Which types of cubic operator raise the lower bound

Example 1: triazene with its N1–N2–N3–H6 dihedral at 0°, in the valence orbitals of 6-31G

Triazene (H₃N₃, SMILES NN=N, with its heavy atoms numbered from the left), with its N1–N2–N3–H6 dihedral at 0°. Its nuclei are fixed at these points, in Å:
N1 −0.114 0.144 −1.028
N2 0.05 −0.497 0.109
N3 0.111 0.083 1.177
H4 −0.197 1.162 −1.07
H5 −0.156 −0.395 −1.875
H6 0.026 1.122 1.137
We keep 18 electrons in 15 localized RHF/6-31G valence orbitals, freeze 6 core electrons and leave out everything beyond the span of the intrinsic atomic orbitals (built on a minimal ANO-RCC basis). Filled in Hartree–Fock: 1 = p(N1), 2 = σ(N1–N2), 3 = σ(N1–H4), 4 = σ(N1–H5), 5 = sp(N2), 6 = σ(N2–N3), 7 = π(N2–N3), 8 = sp(N3), 9 = σ(N3–H6). Empty: 10 = σ*(N1–N2), 11 = σ*(N1–H4), 12 = σ*(N1–H5), 13 = σ*(N2–N3), 14 = π*(N2–N3), 15 = σ*(N3–H6).

H is the Hamiltonian in these orbitals, defined by its integrals rounded to doubles, and E₀ is its lowest singlet energy, in this finite basis and not the continuum. Energies are in millihartree, measured from the Hartree–Fock energy, rounded to −164.90980 hartree. Hartree–Fock means the solution that our iterations reach, which need not be the lowest. Bounds are proved, rounding errors included, and other numbers are only computed. The bounds are rounded outwards, and the windows between them come from the printed numbers, as do percentages. A solve can stop short of its optimum, usually by under 0.1 millihartree, so two solves of the same program can differ slightly.

A lower bound L comes from a semidefinite program that writes H − L as a sum of squares, plus terms that vanish at this electron number and spin. The P, Q and G conditions supply the squares O†O in which O is a sum of terms a_p a_q (P), of terms a†_p a†_q (Q), or of terms a†_p a_q and a constant (G). The T2′ condition supplies (C + u)†(C + u) + (C + v)(C + v)†, whose three-body parts cancel. Here C is a sum of cubic terms a†_p a_q a_r, and u and v are sums of single annihilators. We use the doublet part of T2′, in which C has spin ½ and is a sum of terms E_pq a_r, where E_pq = a†_p↑ a_q↑ + a†_p↓ a_q↓. The dual program minimizes the energy over one- and two-electron density matrices that give the vanishing terms a zero mean and no allowed square a negative one. No real state need have these relaxed density matrices. A square's mean is a quadratic form in its coefficients, so each condition says that this form's matrix has no negative eigenvalue. To write it, we normal-order the terms with respect to Hartree–Fock, and count distinct products of spin-orbital operators as orthonormal.

An upper bound comes from a trial state, for which we try two or more choices of orbitals and starting point, suggested by a rough solve with T2′, and keep the most promising. Apart from the bound, we compute the state's second-order perturbation correction, from a random sample of its terms if there are too many to sum.

A selected-CI trial state of about 1 million determinants in localized orbitals gives E₀ ≤ −201.0, and second-order perturbation theory would lower its energy by 0.02. P, Q and G give E₀ ≥ −253.9, so the window between the bounds is 52.9 wide.

The whole T2′ matrix has rows for 15³ = 3375 index triples pqr. It gives E₀ ≥ −202.9, a window of 1.9. We now build it up by type, with u and v ranging over all orbitals. We sort the orbitals into classes: c = 7, 14 (most correlated, with an occupation in the trial state more than 0.06 from Hartree–Fock's); f = 1–6, 8, 9 (other filled); e = 10–13, 15 (other empty). A pattern such as e†ce stands for the terms a†_p a_q a_r with p in e, one of q and r in c and the other in e. Each round tries adding each of several patterns, and keeps the one that gains most per new triple. We stop after 11 rounds, or sooner if we have 94% of the whole matrix's gain or fewer than three candidates.

Before trying a change, we find the lowest and the fifth-lowest eigenvalue of the enlarged T2′ matrix at the present relaxed density matrices, in thousandths. A negative eigenvalue is a violation, and any above −0.05 is shown as 0.

We consider the patterns with a class for every index. A round's candidates are those that hold under 45% of all triples and would add something, counting as one any that would add the same triples. If that makes 20 or more, we cut them down to those that would add at least 10% to our triples, or at least 2% of all triples. If there are more than twelve candidates, we make a quick estimate of the lowest eigenvalue with each, and try the seven with the lowest ratio of that to (new triples)^0.6, and four others at random.

Round 1. We try 11 of the 18 candidates.
pattern | new triples | lowest eigenvalue | fifth
c†cf | 64 | 0 | 0
c†ff | 128 | 0 | 0
c†fe | 160 | −4.2 | −1.7
f†cc | 32 | −1.8 | 0
f†cf | 256 | −1.7 | −1.0
f†fe | 640 | −8.1 | −5.2
f†ee | 200 | −6.4 | −0.1
e†ce | 100 | −2.6 | 0
e†ff | 320 | −9.0 | −0.8
e†fe | 400 | −7.1 | −5.6
e†ee | 125 | −4.5 | −1.6
Gains (here and below, from the unrounded bounds), largest first: f†fe 9.6, e†fe 5.6, f†ee 3.4, e†ff 3.3, c†fe 0.34, e†ee 0.13, f†cf 0.12, e†ce 0.06, f†cc 0.03, c†cf 0.00, c†ff 0.00.
We add f†ee, which makes 200 triples and gives E₀ ≥ −250.5, a window of 49.5.

Round 2, with f†ee. We try 11 of the 17 candidates.
pattern | new triples | lowest eigenvalue | fifth
c†cf | 64 | −2.5 | −0.9
c†ce | 40 | −6.4 | −1.1
c†ff | 128 | −0.5 | 0
c†fe | 160 | −4.2 | −2.1
f†cc | 32 | −4.5 | −0.2
f†ce | 160 | −6.0 | −0.8
f†fe | 640 | −7.3 | −5.0
e†cc | 20 | −0.2 | 0
e†cf | 160 | −0.1 | 0
e†fe | 400 | −9.5 | −7.1
e†ee | 125 | −4.7 | −2.2
Gains, largest first: e†fe 11.4, f†fe 10.0, c†ce 4.6, f†ce 4.6, c†fe 1.3, c†cf 0.99, f†cc 0.91, e†ee 0.59, c†ff 0.12, e†cf 0.06, e†cc 0.05.
We add c†ce, which makes 240 triples and gives E₀ ≥ −245.9, a window of 44.9.

Round 3, with f†ee and c†ce. We try 11 of the 16 candidates.
pattern | new triples | lowest eigenvalue | fifth
c†cf | 64 | −4.6 | −1.4
c†ff | 128 | −0.5 | 0
c†ee | 50 | 0 | 0
f†cc | 32 | −6.9 | −0.4
f†cf | 256 | −2.4 | −1.1
f†ce | 160 | −6.7 | −1.5
f†ff | 512 | −7.6 | −4.4
e†cf | 160 | −0.2 | 0
e†ff | 320 | −5.7 | −0.6
e†fe | 400 | −9.3 | −6.8
e†ee | 125 | −3.6 | −2.0
Gains, largest first: e†fe 11.4, f†ff 6.4, f†ce 6.3, f†cc 3.0, e†ff 2.4, c†cf 2.0, f†cf 1.1, e†ee 0.76, c†ff 0.17, e†cf 0.09, c†ee 0.00.
We add f†cc, which makes 272 triples and gives E₀ ≥ −242.9, a window of 41.9.

Round 4, with f†ee, c†ce and f†cc. We try 11 of the 15 candidates.
pattern | new triples | lowest eigenvalue | fifth
c†cc | 8 | −0.1 | 0
c†cf | 64 | −3.7 | −1.8
c†ff | 128 | −0.6 | −0.1
c†fe | 160 | −3.7 | −2.0
f†cf | 256 | −2.9 | −1.6
f†ce | 160 | −8.8 | −2.1
e†cc | 20 | −2.3 | −0.3
e†cf | 160 | −1.8 | −0.1
e†ff | 320 | −5.3 | −0.4
e†fe | 400 | −9.2 | −6.7
e†ee | 125 | −3.6 | −1.9
Gains, largest first: e†fe 12.0, f†ce 7.6, e†ff 2.1, c†cf 2.0, f†cf 1.2, c†fe 1.0, e†ee 0.84, e†cc 0.30, e†cf 0.22, c†ff 0.21, c†cc 0.01.
We add f†ce, which makes 432 triples and gives E₀ ≥ −235.3, a window of 34.3.

Round 5, with f†ee, c†ce, f†cc and f†ce. We try 11 of the 14 candidates.
pattern | new triples | lowest eigenvalue | fifth
c†cc | 8 | −6.0 | 0
c†cf | 64 | −3.7 | −2.2
c†fe | 160 | −2.8 | −1.2
c†ee | 50 | −2.6 | 0
f†cf | 256 | −4.7 | −2.0
f†fe | 640 | −6.8 | −5.4
e†cc | 20 | −1.9 | −0.4
e†cf | 160 | −1.0 | −0.1
e†ce | 100 | −2.8 | −1.7
e†fe | 400 | −8.5 | −6.4
e†ee | 125 | −3.2 | −1.9
Gains, largest first: f†fe 10.6, e†fe 8.9, c†cf 2.2, c†cc 1.3, f†cf 1.2, e†ee 0.97, c†fe 0.57, e†ce 0.42, e†cc 0.32, c†ee 0.30, e†cf 0.14.
We add c†cc, which makes 440 triples and gives E₀ ≥ −234.0, a window of 33.0.

Round 6, with f†ee, c†ce, f†cc, f†ce and c†cc. We try 11 of the 13 candidates.
pattern | new triples | lowest eigenvalue | fifth
c†cf | 64 | −3.5 | −1.2
c†ff | 128 | −0.5 | −0.1
c†fe | 160 | −3.6 | −1.9
c†ee | 50 | −4.3 | 0
f†cf | 256 | −7.6 | −2.2
e†cc | 20 | −2.2 | −0.2
e†cf | 160 | −1.5 | −0.1
e†ce | 100 | −4.5 | −1.9
e†ff | 320 | −4.9 | −0.8
e†fe | 400 | −8.3 | −6.3
e†ee | 125 | −3.4 | −2.1
Gains, largest first: e†fe 8.6, c†cf 2.2, f†cf 2.0, e†ff 1.9, c†ee 1.1, c†fe 1.0, e†ee 0.91, e†ce 0.77, c†ff 0.39, e†cc 0.27, e†cf 0.19.
We add c†cf, which makes 504 triples and gives E₀ ≥ −231.8, a window of 30.8.

Round 7, with f†ee, c†ce, f†cc, f†ce, c†cc and c†cf.
pattern | new triples | lowest eigenvalue | fifth
c†ff | 128 | −0.5 | −0.2
c†fe | 160 | −3.7 | −1.4
c†ee | 50 | −3.4 | 0
f†cf | 256 | −5.1 | −1.9
f†ff | 512 | −5.2 | −4.0
f†fe | 640 | −7.3 | −5.4
e†cc | 20 | −1.9 | 0
e†cf | 160 | −0.7 | 0
e†ce | 100 | −3.6 | −1.8
e†ff | 320 | −6.4 | −0.7
e†fe | 400 | −8.0 | −6.2
e†ee | 125 | −5.9 | −2.5
Gains, largest first: f†fe 11.8, e†fe 8.7, e†ff 4.7, f†ff 4.4, e†ee 2.5, f†cf 1.6, c†ee 1.1, c†fe 1.0, e†ce 0.69, c†ff 0.45, e†cc 0.41, e†cf 0.19.
We add c†ee, which makes 554 triples and gives E₀ ≥ −230.7, a window of 29.7.

Round 8, with f†ee, c†ce, f†cc, f†ce, c†cc, c†cf and c†ee.
pattern | new triples | lowest eigenvalue | fifth
c†ff | 128 | −0.4 | −0.1
c†fe | 160 | −4.3 | −1.7
f†cf | 256 | −4.8 | −1.8
f†ff | 512 | −4.8 | −3.9
f†fe | 640 | −7.1 | −5.3
e†cc | 20 | −0.8 | 0
e†cf | 160 | −0.3 | 0
e†ce | 100 | −3.9 | −2.3
e†ff | 320 | −6.5 | −0.9
e†fe | 400 | −7.8 | −6.1
e†ee | 125 | −6.0 | −2.5
Gains, largest first: f†fe 11.6, e†fe 8.3, e†ff 4.8, f†ff 4.2, e†ee 2.3, f†cf 1.6, c†fe 1.2, e†ce 0.63, c†ff 0.30, e†cc 0.26, e†cf 0.15.
We add e†fe, which makes 954 triples and gives E₀ ≥ −222.4, a window of 21.4.

Round 9, with f†ee, c†ce, f†cc, f†ce, c†cc, c†cf, c†ee and e†fe.
pattern | new triples | lowest eigenvalue | fifth
c†ff | 128 | −0.2 | −0.1
c†fe | 160 | −3.2 | −0.4
f†cf | 256 | −2.9 | −1.1
f†ff | 512 | −3.3 | −2.4
f†fe | 640 | −3.7 | −2.6
e†cc | 20 | −1.6 | −0.1
e†cf | 160 | −0.2 | −0.1
e†ce | 100 | −2.0 | 0
e†ff | 320 | −5.2 | −1.9
e†ee | 125 | −2.4 | −0.9
Gains, largest first: f†fe 7.8, f†ff 4.7, e†ff 4.3, e†ee 1.4, f†cf 1.3, c†fe 0.87, e†cc 0.38, e†ce 0.38, c†ff 0.34, e†cf 0.16.
We add e†cc, which makes 974 triples and gives E₀ ≥ −222.0, a window of 21.0.

Round 10, with f†ee, c†ce, f†cc, f†ce, c†cc, c†cf, c†ee, e†fe and e†cc.
pattern | new triples | lowest eigenvalue | fifth
c†ff | 128 | −0.2 | −0.1
c†fe | 160 | −3.1 | −0.4
f†cf | 256 | −2.8 | −1.1
f†ff | 512 | −3.2 | −2.4
f†fe | 640 | −3.9 | −2.6
e†cf | 160 | −0.2 | −0.1
e†ce | 100 | −3.2 | 0
e†ff | 320 | −5.0 | −1.8
e†ee | 125 | −2.5 | −1.0
Gains, largest first: f†fe 8.0, f†ff 4.7, e†ff 4.6, f†cf 1.4, e†ee 1.4, c†fe 0.78, e†ce 0.41, c†ff 0.35, e†cf 0.20.
We add e†ff, which makes 1294 triples and gives E₀ ≥ −217.4, a window of 16.4.

Round 11, with f†ee, c†ce, f†cc, f†ce, c†cc, c†cf, c†ee, e†fe, e†cc and e†ff.
pattern | new triples | lowest eigenvalue | fifth
c†ff | 128 | −3.6 | −0.3
c†fe | 160 | −2.3 | −0.4
f†cf | 256 | −2.5 | −1.4
f†ff | 512 | −3.3 | −2.5
f†fe | 640 | −3.0 | −2.4
e†cf | 160 | −0.4 | −0.1
e†ce | 100 | −1.2 | 0
e†ee | 125 | −1.6 | −0.7
Gains, largest first: f†fe 7.2, f†ff 6.2, c†ff 2.3, f†cf 2.0, e†ee 1.2, c†fe 0.76, e†cf 0.28, e†ce 0.24.
We add c†ff, which makes 1422 triples and gives E₀ ≥ −215.1, a window of 14.1.

So 42% of the triples gain 38.8 of the possible 51.0, or 76%.

Example 2: cis-diazene with its N2–N3–H4 angle at 115°, in 6-31G

The definitions and methods carry over from above, with every symbol now referring to this example.

cis-diazene (H₂N₂, SMILES [H]/N=N\[H], with its heavy atoms numbered from the left), with its N2–N3–H4 angle set to 115°. Its nuclei are fixed at these points, in Å:
H1 0.211 −1.346 0
N2 −0.374 −0.481 0
N3 0.171 0.593 0
H4 1.215 0.559 0
We keep 12 electrons in 20 localized RHF/6-31G orbitals, and freeze 4 core electrons. Filled in Hartree–Fock: 1 = σ(H1–N2), 2 = sp(N2), 3 = σ(N2–N3), 4 = πz(N2–N3), 5 = sp(N3), 6 = σ(N3–H4). Empty: 7 = σ*(H1–N2), 8 = σ*(N2–N3), 9 = πz*(N2–N3), 10 = σ*(N3–H4). Outer (empty, and beyond the valence shells): 11 = s on H1; 12–15 = s, px, py, pz on N2; 16–19 = s, px, py, pz on N3; 20 = s on H4.

Energies are in millihartree, measured from the Hartree–Fock energy, rounded to −109.91324 hartree.

A selected-CI trial state of about 1 million determinants in localized orbitals gives E₀ ≤ −244.9, and second-order perturbation theory would lower its energy by 0.38. P, Q and G give E₀ ≥ −309.6, so the window between the bounds is 64.7 wide.

The whole T2′ matrix has rows for 20³ = 8000 index triples pqr. It gives E₀ ≥ −247.2, a window of 2.3. We now build it up by type, with u and v ranging over all orbitals. We sort the orbitals into classes: π = 4 (filled π); Π = 9 (empty π); f = 1–3, 5, 6 (other filled); e = 7, 8, 10 (other empty valence); o = 11–20 (outer). A pattern such as o†πo stands for the terms a†_p a_q a_r with p in o, one of q and r in π and the other in o, and ∗ is any orbital.

We consider the patterns with at most one ∗.

Round 1. We try 11 of the 115 candidates.
pattern | new triples | lowest eigenvalue | fifth
π†πf | 10 | 0 | 0
π†fe | 30 | −3.3 | 0
π†f∗ | 175 | −4.1 | 0
π†e∗ | 111 | −3.4 | 0
Π†fe | 30 | −2.1 | 0
f†Πf | 50 | −3.8 | 0
f†fe | 150 | −4.2 | −3.0
f†ee | 45 | 0 | 0
e†Πf | 30 | 0 | 0
e†fe | 90 | −2.6 | −0.5
o†fe | 300 | −0.6 | 0
Gains (here and below, from the unrounded bounds), largest first: f†fe 0.79, e†fe 0.20, π†f∗ 0.18, f†Πf 0.13, π†e∗ 0.11, π†fe 0.10, Π†fe 0.05, o†fe 0.01, π†πf 0.00, f†ee 0.00, e†Πf 0.00.
We add f†fe, which makes 150 triples and gives E₀ ≥ −308.8, a window of 63.9.

Round 2, with f†fe. We try 11 of the 90 candidates.
pattern | new triples | lowest eigenvalue | fifth
π†Π∗ | 39 | −3.0 | −1.2
π†fe | 30 | −2.4 | 0
Π†π∗ | 39 | −2.3 | −0.2
f†Πf | 50 | −3.2 | −0.1
f†Πe | 30 | 0 | 0
f†Πo | 100 | 0 | 0
e†ff | 75 | −6.1 | −2.1
e†ee | 27 | −2.6 | −1.3
e†o∗ | 900 | −2.4 | −0.9
∗†ππ | 20 | −0.3 | 0
∗†ff | 500 | −10.7 | −4.4
Gains, largest first: ∗†ff 10.9, e†ff 3.4, e†o∗ 1.3, π†Π∗ 0.94, Π†π∗ 0.69, e†ee 0.59, f†Πf 0.11, ∗†ππ 0.06, π†fe 0.05, f†Πe 0.00, f†Πo 0.00.
We add e†ff, which makes 225 triples and gives E₀ ≥ −305.4, a window of 60.5.

Round 3, with f†fe and e†ff. We try 11 of the 80 candidates.
pattern | new triples | lowest eigenvalue | fifth
π†π∗ | 39 | −2.2 | −0.2
π†Π∗ | 39 | −3.1 | −1.1
π†o∗ | 300 | −0.7 | −0.2
Π†π∗ | 39 | −3.6 | −0.4
Π†fe | 30 | −0.2 | 0
Π†f∗ | 175 | −4.1 | −0.7
f†Πf | 50 | −2.4 | 0
e†ee | 27 | −2.5 | −1.1
o†Πf | 100 | −0.2 | 0
o†fo | 1000 | −1.9 | −0.5
∗†πΠ | 40 | −2.2 | −0.7
Gains, largest first: Π†f∗ 3.1, Π†π∗ 2.8, π†Π∗ 2.4, ∗†πΠ 1.2, o†fo 0.92, e†ee 0.75, π†π∗ 0.48, π†o∗ 0.33, o†Πf 0.10, f†Πf 0.08, Π†fe 0.00.
We add Π†π∗, which makes 264 triples and gives E₀ ≥ −302.6, a window of 57.7.

Round 4, with f†fe, e†ff and Π†π∗. We try 11 of the 77 candidates.
pattern | new triples | lowest eigenvalue | fifth
π†π∗ | 39 | −2.1 | −0.4
π†Π∗ | 39 | −2.4 | −0.7
π†o∗ | 300 | −0.7 | −0.2
Π†Π∗ | 37 | −2.5 | −0.3
f†πf | 50 | 0 | 0
f†Πf | 50 | −2.7 | 0
f†Πe | 30 | 0 | 0
e†ee | 27 | −1.7 | −0.8
o†ff | 250 | −5.3 | −2.3
∗†πΠ | 38 | −2.8 | −1.0
∗†Πe | 120 | −0.8 | −0.3
Gains, largest first: o†ff 7.4, ∗†πΠ 1.1, π†Π∗ 0.68, e†ee 0.51, π†π∗ 0.44, Π†Π∗ 0.44, π†o∗ 0.37, ∗†Πe 0.31, f†Πf 0.11, f†πf 0.00, f†Πe 0.00.
We add o†ff, which makes 514 triples and gives E₀ ≥ −295.3, a window of 50.4.

Round 5, with f†fe, e†ff, Π†π∗ and o†ff. We try 11 of the 62 candidates.
pattern | new triples | lowest eigenvalue | fifth
π†f∗ | 175 | −3.5 | −1.1
π†e∗ | 111 | −2.4 | −0.1
f†π∗ | 195 | −3.1 | −1.6
f†Π∗ | 195 | −3.4 | −2.1
f†ff | 125 | −3.0 | −1.5
f†fo | 500 | −2.2 | −1.1
f†e∗ | 405 | −4.0 | −0.1
e†fe | 90 | −1.6 | −0.8
o†π∗ | 390 | −2.6 | −1.2
∗†πe | 114 | −2.4 | −0.1
∗†ff | 175 | −3.0 | −1.5
Gains, largest first: o†π∗ 4.5, f†fo 2.9, f†ff 2.7, ∗†ff 2.7, f†Π∗ 1.5, f†π∗ 1.4, π†f∗ 1.3, f†e∗ 0.98, e†fe 0.98, ∗†πe 0.41, π†e∗ 0.35.
We add f†ff, which makes 639 triples and gives E₀ ≥ −292.5, a window of 47.6.

Round 6, with f†fe, e†ff, Π†π∗, o†ff and f†ff. We try 11 of the 54 candidates.
pattern | new triples | lowest eigenvalue | fifth
π†f∗ | 175 | −3.6 | −1.3
π†e∗ | 111 | −2.3 | −0.7
Π†f∗ | 165 | −2.8 | −1.0
f†Π∗ | 195 | −3.9 | −2.2
f†fo | 500 | −1.8 | −0.9
e†fe | 90 | −2.2 | −1.2
e†o∗ | 900 | −3.0 | −1.4
o†f∗ | 1500 | −4.2 | −3.3
∗†πe | 114 | −2.3 | −0.4
∗†Πf | 200 | −3.3 | −1.5
∗†Πe | 120 | −0.8 | −0.4
Gains, largest first: o†f∗ 12.0, e†o∗ 3.4, f†fo 2.7, e†fe 2.5, f†Π∗ 2.4, ∗†Πf 1.5, π†f∗ 1.4, Π†f∗ 1.0, π†e∗ 0.76, ∗†πe 0.63, ∗†Πe 0.58.
We add e†fe, which makes 729 triples and gives E₀ ≥ −290.1, a window of 45.2.

Round 7, with f†fe, e†ff, Π†π∗, o†ff, f†ff and e†fe. We try 11 of the 53 candidates.
pattern | new triples | lowest eigenvalue | fifth
π†f∗ | 175 | −3.5 | −1.1
π†e∗ | 111 | −1.8 | −0.8
Π†f∗ | 165 | −3.4 | −1.0
f†π∗ | 195 | −2.8 | −1.4
f†Π∗ | 195 | −3.6 | −2.1
e†π∗ | 117 | −1.9 | −0.3
e†o∗ | 900 | −3.2 | −1.7
o†ee | 90 | −1.0 | −0.6
∗†Πf | 200 | −3.5 | −1.6
∗†Πe | 120 | −1.2 | −0.4
∗†eo | 1200 | −3.0 | −1.9
Gains, largest first: ∗†eo 5.3, e†o∗ 4.7, f†Π∗ 2.7, ∗†Πf 1.6, f†π∗ 1.5, π†f∗ 1.4, Π†f∗ 1.2, π†e∗ 1.0, e†π∗ 0.91, ∗†Πe 0.70, o†ee 0.57.
We add f†Π∗, which makes 924 triples and gives E₀ ≥ −287.4, a window of 42.5.

Round 8, with f†fe, e†ff, Π†π∗, o†ff, f†ff, e†fe and f†Π∗. We try 11 of the 49 candidates.
pattern | new triples | lowest eigenvalue | fifth
π†f∗ | 175 | −3.2 | −1.2
π†oo | 100 | −0.8 | −0.1
Π†f∗ | 165 | −2.7 | −1.0
e†π∗ | 117 | −4.1 | −0.6
e†Π∗ | 117 | −3.8 | −0.9
e†f∗ | 360 | −4.3 | −2.0
o†πf | 100 | −1.8 | −0.8
o†fo | 1000 | −3.8 | −1.6
∗†πf | 190 | −6.9 | −1.5
∗†Πf | 150 | −5.2 | −1.5
∗†fe | 360 | −1.8 | −0.5
Gains, largest first: o†fo 7.2, ∗†πf 5.1, o†πf 3.8, e†f∗ 3.7, ∗†fe 2.0, π†f∗ 1.6, ∗†Πf 1.6, e†π∗ 0.88, Π†f∗ 0.86, π†oo 0.85, e†Π∗ 0.69.
We add o†πf, which makes 1024 triples and gives E₀ ≥ −283.6, a window of 38.7.

Round 9, with f†fe, e†ff, Π†π∗, o†ff, f†ff, e†fe, f†Π∗ and o†πf. We try 11 of the 41 candidates.
pattern | new triples | lowest eigenvalue | fifth
π†f∗ | 175 | −2.9 | −1.1
Π†f∗ | 165 | −2.3 | −0.9
f†π∗ | 185 | −2.3 | −0.3
f†f∗ | 550 | −1.4 | −0.9
e†π∗ | 117 | −5.0 | −0.7
e†Π∗ | 117 | −4.1 | −0.8
e†f∗ | 360 | −5.2 | −1.9
o†f∗ | 1400 | −4.3 | −2.2
∗†Πf | 150 | −5.5 | −1.6
∗†fe | 360 | −1.6 | −0.6
∗†eo | 1200 | −2.8 | −1.6
Gains, largest first: o†f∗ 12.1, ∗†eo 5.4, e†f∗ 4.2, ∗†Πf 2.4, f†f∗ 2.4, ∗†fe 2.3, π†f∗ 1.5, e†π∗ 1.3, Π†f∗ 0.93, e†Π∗ 0.84, f†π∗ 0.49.
We add ∗†Πf, which makes 1174 triples and gives E₀ ≥ −281.2, a window of 36.3.

Round 10, with f†fe, e†ff, Π†π∗, o†ff, f†ff, e†fe, f†Π∗, o†πf and ∗†Πf. We try 11 of the 35 candidates.
pattern | new triples | lowest eigenvalue | fifth
π†f∗ | 165 | −5.3 | −0.8
Π†o∗ | 280 | −1.3 | −0.9
f†π∗ | 185 | −2.0 | −0.8
f†e∗ | 375 | −3.0 | −0.6
e†fo | 300 | −3.0 | −1.0
e†f∗ | 330 | −4.5 | −1.5
o†π∗ | 290 | −1.9 | −1.0
o†Πo | 200 | −2.2 | −0.9
o†Π∗ | 290 | −2.4 | −1.5
o†eo | 600 | −2.4 | −1.1
∗†Πo | 300 | −2.6 | −1.4
Gains, largest first: e†f∗ 4.7, e†fo 4.0, o†π∗ 3.8, f†e∗ 3.5, o†eo 2.7, o†Π∗ 2.6, ∗†Πo 1.9, Π†o∗ 1.5, π†f∗ 1.2, o†Πo 1.1, f†π∗ 0.69.
We add e†f∗, which makes 1504 triples and gives E₀ ≥ −276.4, a window of 31.5.

Round 11, with f†fe, e†ff, Π†π∗, o†ff, f†ff, e†fe, f†Π∗, o†πf, ∗†Πf and e†f∗. We try 11 of the 33 candidates.
pattern | new triples | lowest eigenvalue | fifth
π†f∗ | 165 | −5.8 | −0.9
π†o∗ | 300 | −1.8 | −0.4
Π†f∗ | 155 | −6.1 | −0.7
f†π∗ | 185 | −3.2 | −0.8
f†f∗ | 550 | −3.1 | −0.8
e†oo | 300 | −0.5 | −0.3
o†Πo | 200 | −2.3 | −0.8
o†Π∗ | 290 | −2.7 | −2.0
o†fe | 300 | −1.0 | −0.6
o†fo | 1000 | −3.4 | −1.8
∗†Πo | 300 | −2.6 | −1.2
Gains, largest first: o†fo 7.0, o†Π∗ 3.1, f†f∗ 2.6, o†fe 2.3, ∗†Πo 2.1, π†o∗ 1.9, π†f∗ 1.6, Π†f∗ 1.6, f†π∗ 1.4, o†Πo 1.2, e†oo 0.80.
We add o†Π∗, which makes 1794 triples and gives E₀ ≥ −273.3, a window of 28.4.

So 22% of the triples gain 36.3 of the possible 62.4, or 58%.

Example 3: hydrazine with its N1–N2 bond stretched to 2.05 Å, in 3-21G

The definitions and methods carry over from above, with every symbol now referring to this example.

Hydrazine (H₄N₂, SMILES NN, with its heavy atoms numbered from the left), with its N1–N2 bond stretched from 1.43 to 2.05 Å. Its nuclei are fixed at these points, in Å:
N1 0.13 −1.017 −0.079
N2 −0.13 1.017 −0.079
H3 0.488 −1.374 0.809
H4 −0.775 −1.444 −0.253
H5 0.775 1.444 −0.253
H6 −0.488 1.374 0.809
We keep 14 electrons in 24 localized RHF/3-21G orbitals, and freeze 4 core electrons. Filled in Hartree–Fock: 1 = sp(N1), 2 = σ(N1–N2), 3 = σ(N1–H3), 4 = σ(N1–H4), 5 = sp(N2), 6 = σ(N2–H5), 7 = σ(N2–H6). Empty: 8 = σ*(N1–N2), 9 = σ*(N1–H3), 10 = σ*(N1–H4), 11 = σ*(N2–H5), 12 = σ*(N2–H6). Outer (empty, and beyond the valence shells): 13–16 = s, px, py, pz on N1; 17–20 = s, px, py, pz on N2; 21 = s on H3; 22 = s on H4; 23 = s on H5; 24 = s on H6.

Energies are in millihartree, measured from the Hartree–Fock energy, rounded to −110.43976 hartree.

A selected-CI trial state of about 1 million determinants in localized orbitals gives E₀ ≤ −278.7, and second-order perturbation theory would lower its energy by 1.1. P, Q and G give E₀ ≥ −341.3, so the window between the bounds is 62.6 wide.

The whole T2′ matrix has rows for 24³ = 13824 index triples pqr. It gives E₀ ≥ −281.6, a window of 2.9. We now build it up by type, with u and v ranging over all orbitals. We sort the orbitals into classes: c = 2, 8 (most correlated, with an occupation in the trial state more than 0.1 from Hartree–Fock's); f = 1, 3–7 (other filled); e = 9–24 (other empty). A pattern such as e†ce stands for the terms a†_p a_q a_r with p in e, one of q and r in c and the other in e, and ∗ is any orbital.

We consider the patterns with a class for every index and, since their lowest eigenvalues all look small beside the whole matrix's gain, also those with two ∗.

Round 1. We try 11 of the 22 candidates.
pattern | new triples | lowest eigenvalue | fifth
c†cf | 48 | 0 | 0
c†fe | 384 | −2.1 | −0.8
c†ee | 512 | 0 | 0
f†ff | 216 | −4.3 | −1.9
f†fe | 1152 | −3.4 | −2.7
e†ff | 576 | −1.1 | −0.1
e†ee | 4096 | −1.6 | −1.0
c†∗∗ | 1152 | −4.8 | −3.8
∗†c∗ | 2208 | −19.6 | −8.0
f†∗∗ | 3456 | −15.7 | −9.4
∗†f∗ | 6048 | −13.6 | −10.9
Gains (here and below, from the unrounded bounds), largest first: ∗†f∗ 39.9, f†∗∗ 10.9, ∗†c∗ 10.4, c†∗∗ 1.2, f†fe 1.1, e†ee 0.52, e†ff 0.37, c†fe 0.09, f†ff 0.08, c†cf 0.00, c†ee 0.00.
We add ∗†f∗, which makes 6048 triples and gives E₀ ≥ −301.3, a window of 22.6.

Round 2, with ∗†f∗.
pattern | new triples | lowest eigenvalue | fifth
c†cc | 8 | −4.8 | −0.6
c†ce | 128 | −1.1 | −0.6
c†ee | 512 | −0.5 | −0.3
f†cc | 24 | −1.2 | −0.5
f†ce | 384 | −1.5 | −0.7
f†ee | 1536 | −1.4 | −0.9
e†cc | 64 | −1.6 | −0.8
e†ce | 1024 | −2.1 | −1.1
e†ee | 4096 | −1.5 | −1.0
c†∗∗ | 648 | −6.5 | −1.5
∗†c∗ | 1632 | −11.4 | −4.1
f†∗∗ | 1944 | −3.8 | −1.8
Gains, largest first: ∗†c∗ 14.9, f†∗∗ 7.3, c†∗∗ 5.2, e†ce 4.8, e†ee 4.4, f†ee 3.1, e†cc 2.9, f†ce 2.6, c†ce 2.1, c†cc 1.6, f†cc 1.2, c†ee 0.72.
We add c†cc, which makes 6056 triples and gives E₀ ≥ −299.7, a window of 21.0.

Round 3, with ∗†f∗ and c†cc.
pattern | new triples | lowest eigenvalue | fifth
c†ce | 128 | −1.1 | −0.4
c†ee | 512 | −1.3 | −0.3
f†cc | 24 | −1.2 | −0.5
f†ce | 384 | −2.3 | −0.6
f†ee | 1536 | −1.4 | −0.9
e†cc | 64 | −2.1 | −0.9
e†ce | 1024 | −2.7 | −1.2
e†ee | 4096 | −1.9 | −1.1
c†∗∗ | 640 | −3.3 | −0.6
∗†c∗ | 1624 | −6.2 | −2.7
f†∗∗ | 1944 | −4.0 | −2.2
Gains, largest first: ∗†c∗ 13.3, f†∗∗ 7.7, e†ee 5.0, e†ce 4.4, e†cc 3.7, c†∗∗ 3.5, f†ee 3.1, f†ce 2.9, c†ce 2.3, f†cc 1.2, c†ee 0.86.
We add e†cc, which makes 6120 triples and gives E₀ ≥ −296.0, a window of 17.3.

Round 4, with ∗†f∗, c†cc and e†cc.
pattern | new triples | lowest eigenvalue | fifth
c†ce | 128 | −1.1 | −0.3
c†ee | 512 | −0.5 | −0.2
f†cc | 24 | −1.3 | −0.3
f†ce | 384 | −2.0 | −0.6
f†ee | 1536 | −1.2 | −0.8
e†ce | 1024 | −3.3 | −1.0
e†ee | 4096 | −1.1 | −1.0
c†∗∗ | 640 | −1.4 | −0.6
∗†c∗ | 1560 | −6.2 | −2.1
f†∗∗ | 1944 | −3.8 | −2.0
Gains, largest first: ∗†c∗ 9.6, f†∗∗ 6.9, e†ce 3.9, e†ee 3.0, f†ee 2.9, c†∗∗ 2.8, f†ce 2.7, c†ce 2.1, f†cc 0.95, c†ee 0.63.
We add f†cc, which makes 6144 triples and gives E₀ ≥ −295.1, a window of 16.4.

Round 5, with ∗†f∗, c†cc, e†cc and f†cc.
pattern | new triples | lowest eigenvalue | fifth
c†ce | 128 | −1.1 | −0.3
c†ee | 512 | −0.5 | −0.2
f†ce | 384 | −2.0 | −0.5
f†ee | 1536 | −1.1 | −0.8
e†ce | 1024 | −3.3 | −1.0
e†ee | 4096 | −1.0 | −1.0
c†∗∗ | 640 | −1.3 | −0.6
∗†c∗ | 1536 | −5.6 | −1.7
f†∗∗ | 1920 | −2.9 | −1.6
Gains, largest first: ∗†c∗ 8.7, f†∗∗ 5.9, e†ce 3.9, f†ce 2.9, f†ee 2.9, e†ee 2.9, c†∗∗ 2.7, c†ce 2.0, c†ee 0.61.
We add c†ce, which makes 6272 triples and gives E₀ ≥ −293.0, a window of 14.3.

Round 6, with ∗†f∗, c†cc, e†cc, f†cc and c†ce.
pattern | new triples | lowest eigenvalue | fifth
c†ee | 512 | −0.3 | −0.2
f†ce | 384 | −2.2 | −0.6
f†ee | 1536 | −1.3 | −0.9
e†ce | 1024 | −2.0 | −0.9
e†ee | 4096 | −1.3 | −0.9
∗†c∗ | 1408 | −3.3 | −1.4
f†∗∗ | 1920 | −3.1 | −1.8
Gains, largest first: ∗†c∗ 6.6, f†∗∗ 6.2, e†ce 3.8, f†ee 3.1, f†ce 2.8, e†ee 2.7, c†ee 0.68.
We add f†ce, which makes 6656 triples and gives E₀ ≥ −290.2, a window of 11.5.

Round 7, with ∗†f∗, c†cc, e†cc, f†cc, c†ce and f†ce.
pattern | new triples | lowest eigenvalue | fifth
c†ee | 512 | −0.3 | −0.1
f†ee | 1536 | −1.2 | −0.8
e†ce | 1024 | −1.8 | −0.9
e†ee | 4096 | −1.4 | −0.7
Gains, largest first: e†ce 3.8, f†ee 3.3, e†ee 2.4, c†ee 0.63.
We add e†ce, which makes 7680 triples and gives E₀ ≥ −286.4, a window of 7.7.

Round 8, with ∗†f∗, c†cc, e†cc, f†cc, c†ce, f†ce and e†ce.
pattern | new triples | lowest eigenvalue | fifth
c†ee | 512 | −0.2 | −0.1
f†ee | 1536 | −1.0 | −0.7
e†ee | 4096 | −0.8 | −0.5
Gains, largest first: f†ee 2.9, e†ee 1.5, c†ee 0.42.
We add f†ee, which makes 9216 triples and gives E₀ ≥ −283.5, a window of 4.8.

So 67% of the triples gain 57.8 of the possible 59.7, or 97%.